Weighted clusters for the spin-1 Heisenberg model on the checkerboard lattice, J = (1, 1)

Spins 1 sit on the infinite checkerboard lattice (a square lattice with both diagonals in every other square). Its 2D cell has two sites (A1, A2), and A2(1,0) is A2 shifted by (1,0) cells. Each cell's six bonds form two symmetry classes:
class 1, J₁ = 1: A1–A2, A1–A2(1,0), A1–A2(0,1), A1–A2(1,1) (making a connected net)
class 2, J₂ = 1: A1–A1(0,1), A2–A2(1,0) (making chains)
H = Σ J Sᵢ·Sⱼ counts each bond once, with ħ = 1. Bound the ground-state energy per site, e.

Bounds are rounded outwards (lower ones down, upper ones up), and a tiny safety margin can shift even round values. Gaps and percentages come from the printed numbers.

Let c₁, c₂ be the means of ⟨S·S⟩ over each class. Then e = 2c₁ + c₂. Adding angular momenta shows 4c₁ + 2c₂ ≥ −4 on a tetrahedron (A1, A2, A1(0,−1), A2(1,0)). Multiplying by 0.5 gives e ≥ −2.0000.

Any state bounds e from above. These repeat a unit along the given cell vectors, perhaps with commuting or disjoint gates on top, so that interval arithmetic can evaluate them on the infinite lattice.
optimized unit | repeated by | e ≤
two unentangled spins | (1,0) (0,1) | −1 + 10⁻⁶
two spins with 6 commuting gates exp(−iθSᶻSᶻ), one a bond, in local axes | (1,0) (0,1) | −1.3534
one 10-site cluster | (2,−1) (1,2) | −1.3797
two 10-site clusters joined by five 3-site gates | (3,2) (2,−2) | −1.4753

For Anderson's cluster bound, spread one cell's total couplings, 4 for c₁ and 2 for c₂, over the matching terms in a cluster, to make an operator W. Averaged over its symmetry copies, ⟨W⟩ = 2e in the ground state, so e ≥ λ/2 for its lowest eigenvalue λ. The weights can be tuned, and other terms added with weights that cancel over equivalent places, since neither changes that average. These are six of 38 clusters tried with tuned weights, each the best trade-off of bound and simplicity in its size range, except V, picked as a weaker contrast:
I, a tetrahedron: A1, A2, A1(0,−1), A2(1,0)
II, a tetrahedron with one of its twelve neighbours: A1, A2, A1(0,−1), A2(1,0), A2(−1,0)
III, A1 with its six neighbours: A1, A1(0,1), A1(0,−1), A2, A2(1,0), A2(0,1), A2(1,1)
IV, a class-1 square with four of its eight neighbours: A1, A2, A1(−1,0), A2(0,1), A1(0,−1), A1(−1,−1), A2(1,0), A2(−1,0)
V, a tetrahedron with four of its twelve neighbours: A1, A2, A1(0,−1), A2(1,0), A1(0,1), A2(−1,0), A1(0,−2), A2(2,0)
VI, a class-2 bond with its eight neighbours: A1, A1(0,1), A2(0,1), A2(1,1), A1(0,−1), A1(0,2), A2, A2(1,0), A2(0,2), A2(1,2)

The table has certified lower bounds on e, with the number of free weights in brackets. The gap is from a row's best bound to the best trial state's energy, relative to that energy's magnitude, 1.4753.
cluster | sites | bonds by class | equal weights | tuned weights | added pair terms | added four-site terms | gap | seconds
I | 4 | 4+2 | −2.0001 | none free | none free | none free | 36% | <0.1
II | 5 | 4+3 | −2.5768 | −2.0001 (3) | −2.0001 (6) | none free | 36% | 0.1
III | 7 | 8+4 | −1.7501 | −1.6667 (2) | −1.6667 (4) | none free | 13% | 0.2
IV | 8 | 10+4 | −2.1965 | −1.6667 (5) | −1.6667 (20) | −1.6667 (62) | 13% | 2
V | 8 | 4+6 | −3.1649 | −2.0001 (1) | −2.0001 (2) | none free | 36% | 0.4
VI | 10 | 12+6 | −1.7743 | −1.6647 (5) | −1.6502 (12) | not run | 12% | 10
On VI, tuned weights close 37% of the gap from −1.7743 and added pair terms 4.8%. The 7 sites of III beat the 8 of V by 0.3334.

Number the sites of III from 1 to 7. Each row's terms share its weight evenly.
for | terms | equal weight | mean in a ground state of that W | tuned weight
c₁ | 1–4, 1–5, 1–6, 1–7 | 2 | −0.446 | 2.667
c₁ | 2–6, 2–7, 3–4, 3–5 | 2 | −0.762 | 1.333
c₂ | 1–2, 1–3 | 1 | −0.393 | 1.333
c₂ | 4–5, 6–7 | 1 | −0.691 | 0.667
Equal weights let c₁ be −0.762 on 2–6 but −0.446 on the equivalent 1–4. Tuning gives these two terms the weights 0.33 and 0.67, and both means become −0.556 in a mixture of the tuned W's lowest states. For total Sᶻ = 1, 2, 3, 4, 5, W's lowest levels are −3.3336, −3.3336, −3.3336, −3.0002, −2.6667, and no other sector goes below the least of them. With these rounded weights, interval Cholesky factorization proves W ≥ −3.3337, so e ≥ −1.6669. The table's −1.6667 comes from a separate certificate, with the weights tuned to seven decimals.

The best lower bound is the table's entry for VI with added pair terms, whose certificate isn't printed. So −1.6502 ≤ e ≤ −1.4753, which is 0.4753 to 0.6502 below the unentangled state's −1. Diagonalizing 12 sites with periods (2,−2) (1,2) gives an uncertified −1.5861.
uncertified mean | optimum of cluster VI | best trial state | difference × coefficient in e
c₁ | −0.5571 | −0.7398 | −0.3654
c₂ | −0.5359 | 0.0043 | 0.5402
The last column adds up to 0.1748, which differs from cluster VI's gap of 0.1749 owing to rounding.

Retuning cluster III, without added terms, at other values of J₂ gives these bounds, beside its uncertified means:
J₂ | e ≥ | c₁ | c₂
0.25 | −2.2501 | −1.25 | 1.00
0.5 | −2.0001 | −1.25 | 1.00
0.75 | −1.7842 | −1.17 | 0.74
1.25 | −1.9803 | −0.13 | −1.37
1.5 | −2.3303 | −0.10 | −1.42
2 | −3.0531 | −0.06 | −1.47
Used as a trial state at another J₂, the original ground state has energy e + (c₂)(J₂ − 1), which can't be below that row's bound. Since e ≤ −1.4753, J₂ = 2 gives c₂ ≥ (−3.0531 + 1.4753)/1 ≥ −1.578.